Free energy of the Ising model with couplings of both signs on the bow-tie lattice with two types of bond

The infinite bow-tie lattice has sites A and B in each cell (x,y). With a bare letter meaning cell 0, the bonds of type 1 are the translates of A–A(1,0), A–B and A–B(0,−1); those of type 2 are the translates of A–B(−1,0) and A–B(−1,−1). Each site has a spin + or −, and δᵢⱼ is 1 for equal spins and 0 otherwise. The Boltzmann weight has a factor (10/11)^δᵢⱼ for each bond of type 1 and 6^δᵢⱼ for each bond of type 2. Up to a shift of the energy's zero, that is H = −ΣJσᵢσⱼ with βJ₁ = −0.048 and βJ₂ = 0.896. Z sums these weights on a box of N sites with free boundaries. Bound p = lim (ln Z)/N, which is −βf per site.

Bounds are rounded outwards (lower ones down, upper ones up). Gaps and percentages come from the printed numbers.

Label sublattices by x mod 2, and give the states +, − independent probabilities (1/41, 40/41) on A₀; (40/41, 1/41) on A₁; (35/36, 1/36) on B₀; (1/36, 35/36) on B₁. By Gibbs–Bogoliubov, p is at least any state's entropy plus its mean log weight, here 0.1208 + 0.0746 ln(10/11) + 0.9492 ln 6, so p ≥ 1.8144.

Order the sites by y, then x, then letter, and write the weight as a product of one factor W per site, which depends on that site and on a few earlier ones, its shield. Summing over the last site turns its W into a number R(shield), and so on backwards, so each site multiplies Z by between min R and max R. Moving a positive factor from some sites in one W to their translates in another leaves p unchanged, and can make R more even. Each site is numbered 0, and its shield 1, 2, … is the first k of its list, but always includes those before the semicolon, with which it interacts.
A: B(−1,0), A(−1,0), B(0,−1), B(−1,−1); B(1,−1), B(2,−1), B(−2,0), B(3,−1), B(−3,0), B(4,−1), B(−4,0), B(5,−1)
B: A; B(0,−1), B(−1,0), B(1,−1), B(2,−1), B(−2,0), B(3,−1), B(−3,0), B(4,−1), B(−4,0), B(5,−1), B(−5,0)
Shield states are listed up to reversing all spins.

With nothing moved, only the sites that interact with site 0 matter.
A: W = (10/11)^(δ₀₂ + δ₀₃) · 6^(δ₀₁ + δ₀₄), so R(++++) = 3600/121 + 1 = 3721/121, R(+++−) = R(+−−−) = 600/121 + 6 = 1326/121, R(++−+) = R(+−++) = 360/11 + 10/11 = 370/11, R(++−−) = R(+−+−) = 2×60/11 = 120/11, R(+−−+) = 36 + 100/121 = 4456/121.
B: W = (10/11)^δ₀₁, and R = 10/11 + 1 = 21/11 always.
Hence 120/11 × 21/11 ≤ e^(2p) ≤ 4456/121 × 21/11, and 1.518 ≤ p ≤ 2.127.

At k = 2, move factors from 1,2 of A to 0,1 of B; 1,4 of A to 0,2 of B and 1,2 of B to 0,3 of A.
A: W = (10/11)^(δ₀₂ + 2δ₀₃ − δ₁₂) · 6^(δ₀₁ + δ₀₄) · (1/3)^δ₁₄, so R(++++) = 10.28, R(+++−) = 11.56, R(++−+) = 12.00 + 0.30 = 12.30, R(++−−) = 11.45, R(+−++) = 9.92 + 0.30 = 10.22, R(+−+−) = 10.41, R(+−−+) = 12.25, R(+−−−) = 10.51.
B: W = (10/11)^(2δ₀₁ − δ₁₂) · 3^δ₀₂, so R(++) = 30/11 + 11/10 = 421/110, R(+−) = 100/121 + 3 = 463/121.
Hence, rounding outwards, 10.22 × 463/121 ≤ e^(2p) ≤ 12.31 × 421/110, and 1.833 ≤ p ≤ 1.927.

At k = 4, move factors from 1,3 of A to 0,4 of B; 1,4 of A to 0,2 of B; 3,4 of A to 0,3 of B; 1,2 of B to 0,3 of A; 2,4 of B to 3,0 of B and 2,3 of B to 4,0 of B.
A: W = (10/11)^(δ₀₂ + δ₀₃) · 6^(δ₀₁ + δ₀₄) · (31/29)^(δ₁₃ + δ₃₄) · (15/44)^δ₁₄ · (21/22)^δ₀₃, so R(++++) = 11.06 + 0.39 = 11.45, R(+++−) = R(+−−−) = 5.06 + 6.41 = 11.47, R(++−+) = 11.157 + 0.296 ≈ 11.45, R(++−−) = R(+−+−) = 5.83 + 5.57 = 11.40, R(+−++) = 12.17 + 0.35 = 12.52, R(+−−+) = 12.27 + 0.27 = 12.54.
B: W = (10/11)^δ₀₁ · (29/31)^(δ₀₃ + δ₀₄) · (44/15)^δ₀₂ · (22/21)^δ₁₂ · (15/16)^(δ₀₃ + δ₀₄ − δ₂₃ − δ₂₄), so R(++++) = 2.445 + 1.192 = 3.637, R(+++−) = R(++−+) = 2.613 + 0.980 = 3.593, R(++−−) = 2.79365 + 0.80578 ≈ 3.599, R(+−++) = 0.6992 + 2.9333 ≈ 3.633, R(+−+−) = R(+−−+) = 0.8504 + 2.7441 ≈ 3.595, R(+−−−) = 1.034 + 2.567 = 3.601.
Hence, rounding outwards, 11.39 × 3.593 ≤ e^(2p) ≤ 12.55 × 3.637, and 1.855 ≤ p ≤ 1.911.

Next, arbitrary moved factors are optimized for each side separately, the lower one by a local search. The upper bound is then the Markov entropy decomposition, which replaces the entropy per site by that of a site given its shield. Gaps are relative to Δ = p − 1.5175, the gain over uniformly random states, which is 0.365 at the midpoint of the best bounds.
k | shield states | p ≥ | p ≤ | gap/Δ | time
1 | 9 | 1.590 | 2.086 | 136% | 0.06 s
2 | 10 | 1.839 | 1.917 | 21% | 0.06 s
3 | 12 | 1.839 | 1.916 | 21% | 0.06 s
4 | 16 | 1.875 | 1.889 | 3.8% | 0.06 s
6 | 64 | 1.8808 | 1.8837 | 0.79% | 0.09 s
8 | 256 | 1.88192 | 1.88268 | 0.21% | 0.1 s
10 | 1,024 | 1.88218 | 1.88242 | 0.066% | 0.9 s
12 | 4,096 | 1.882265 | 1.882338 | 0.020% | 20 s

Adding B(0,−1) for B at k = 2 divides the gap by 6.4, while adding B(−1,0) for B at k = 3 removes 1.3% of it. The table's lower bounds first beat the product state's at k = 2. The Bethe approximation, 1.8761, lies 1.7% of Δ below the best lower bound. At k = 8, the upper bound is 2.127 with nothing moved, no better with one-site factors, 1.88338 with pairs, no better with triples and 1.88268 with four-site factors, as with all factors.

The local distribution that attains the k = 12 upper bound has, uncertified, ⟨δᵢⱼ⟩ = 0.387 on type 1 and ⟨δᵢⱼ⟩ = 0.865 on type 2, against 0.050 and 0.949 in the product state. With the weight 6^(δᵢⱼ) changed to w^(δᵢⱼ), the bounds on p are these.
w | product state ≥ | k = 8 ≥ | k = 8 ≤
5/2 | 1.082 | 1.184712 | 1.184752
4 | 1.440 | 1.54315 | 1.54337
5 | 1.642 | 1.72663 | 1.72707
6 | 1.814 | 1.88192 | 1.88268
8 | 2.091 | 2.1353 | 2.1372
10 | 2.310 | 2.3379 | 2.3413
20 | 2.997 | 2.990 | 3.005